Energy bounds for the spin-1 transverse-field Ising chain with bonds from the substitution A → AAB, B → ABB

An infinite chain has spins Sₙ of length 1 (ħ = 1). A bond of type A adds −SˣₙSˣₙ₊₁ to H, and one of type B adds −0.5 SˣₙSˣₙ₊₁. Each site adds −1.5 Sᶻₙ. The letters are those of the infinite word that A → AAB, B → ABB generates. Bound the ground-state energy per site, e.

Bounds are rounded outwards (lower ones down, upper ones up). Gaps come from the printed bounds.

The word begins AABAABABBAABAABABBAABABB. The letter counts transform by [[2, 1], [1, 2]], with leading eigenvalue 3, so A and B have frequencies 1/2 and 1/2. Counting longer words in the substituted ones gives theirs likewise. Share each term equally among the windows of three spins that hold it. H is the sum of the windows' operators, so e is at least the mean of their lowest levels.

bonds | frequency | operator | lowest level
AA | 1/6 | −0.5 Sˣ₁Sˣ₂ − 0.5 Sˣ₂Sˣ₃ − 0.5 Sᶻ₁ − 0.5 Sᶻ₂ − 0.5 Sᶻ₃ | −1.6619
AB | 1/3 | −0.5 Sˣ₁Sˣ₂ − 0.25 Sˣ₂Sˣ₃ − 0.5 Sᶻ₁ − 0.5 Sᶻ₂ − 0.5 Sᶻ₃ | −1.5903
BA | 1/3 | −0.25 Sˣ₁Sˣ₂ − 0.5 Sˣ₂Sˣ₃ − 0.5 Sᶻ₁ − 0.5 Sᶻ₂ − 0.5 Sᶻ₃ | −1.5903
BB | 1/6 | −0.25 Sˣ₁Sˣ₂ − 0.25 Sˣ₂Sˣ₃ − 0.5 Sᶻ₁ − 0.5 Sᶻ₂ − 0.5 Sᶻ₃ | −1.5335

So e ≥ −1.5928.

On four spins equal shares give −1.5828. Shares may depend on the word, if they still add up along the chain. These optimized and rounded ones do better:

bonds | frequency | operator | lowest level
AAB | 1/6 | −0.3 Sˣ₁Sˣ₂ − 0.6 Sˣ₂Sˣ₃ − 0.2 Sˣ₃Sˣ₄ − 0.2 Sᶻ₁ − 0.7 Sᶻ₂ − 0.95 Sᶻ₃ − 0.05 Sᶻ₄ | −2.0130
ABA | 1/6 | −0.1 Sˣ₁Sˣ₂ − 0.1 Sˣ₂Sˣ₃ − 0.1 Sˣ₃Sˣ₄ − 0.05 Sᶻ₁ − 0.3 Sᶻ₂ − 0.3 Sᶻ₃ − 0.05 Sᶻ₄ | −0.7209
ABB | 1/6 | −0.1 Sˣ₁Sˣ₂ − 0.2 Sˣ₂Sˣ₃ − 0.1 Sˣ₃Sˣ₄ − 0.05 Sᶻ₁ − 0.3 Sᶻ₂ − 0.7 Sᶻ₃ − 0.05 Sᶻ₄ | −1.1229
BAA | 1/6 | −0.2 Sˣ₁Sˣ₂ − 0.6 Sˣ₂Sˣ₃ − 0.3 Sˣ₃Sˣ₄ − 0.05 Sᶻ₁ − 0.95 Sᶻ₂ − 0.7 Sᶻ₃ − 0.2 Sᶻ₄ | −2.0130
BAB | 1/6 | −0.2 Sˣ₁Sˣ₂ − 0.8 Sˣ₂Sˣ₃ − 0.2 Sˣ₃Sˣ₄ − 0.05 Sᶻ₁ − 1.1 Sᶻ₂ − 1.1 Sᶻ₃ − 0.05 Sᶻ₄ | −2.4074
BBA | 1/6 | −0.1 Sˣ₁Sˣ₂ − 0.2 Sˣ₂Sˣ₃ − 0.1 Sˣ₃Sˣ₄ − 0.05 Sᶻ₁ − 0.7 Sᶻ₂ − 0.3 Sᶻ₃ − 0.05 Sᶻ₄ | −1.1229

So e ≥ −1.5667.

From above, cut the chain into blocks in symmetrized ground states, so that cut bonds average to zero. For example, open blocks have ground energies −3.087 for A, −3.021 for B, −6.214 for AAB, −6.203 for ABA, −6.134 for ABB and −6.136 for BAB. Optimized cuts give e ≤ −1.531 for blocks of up to 2 spins, −1.550 for 4, −1.5548 for 6, −1.5556 for 8 and −1.5567 for 10. With up to six, the main blocks are AABAB (34% of the spins), ABBAA (33%) and AABAA (16%). After 6 substitutions A and B become blocks of 729 and 729 spins that tile the chain with the frequencies of A and B. On them, matrix-product states of bond dimension 16 have energies of at most −1137.05 and −1136.97, so the mean energy over the mean length gives e ≤ −1.5596.

In the optimized lower bounds below, each window may pass to the next any operator on their common spins, which can beat the shares printed above. A gap is the distance to −1.5596, as a fraction of |e| ≈ 1.5596.

spins | words | equal shares | gap | optimized | gap | time
3 | 4 | −1.5928 | 2.1% | −1.574 | 0.92% | 0.2 s
4 | 6 | −1.5828 | 1.5% | −1.5637 | 0.26% | 1 s

Hence −1.5637 ≤ e ≤ −1.5596. The lower bound comes from the optimized windows of four spins in this table, by a separate certificate that is not printed.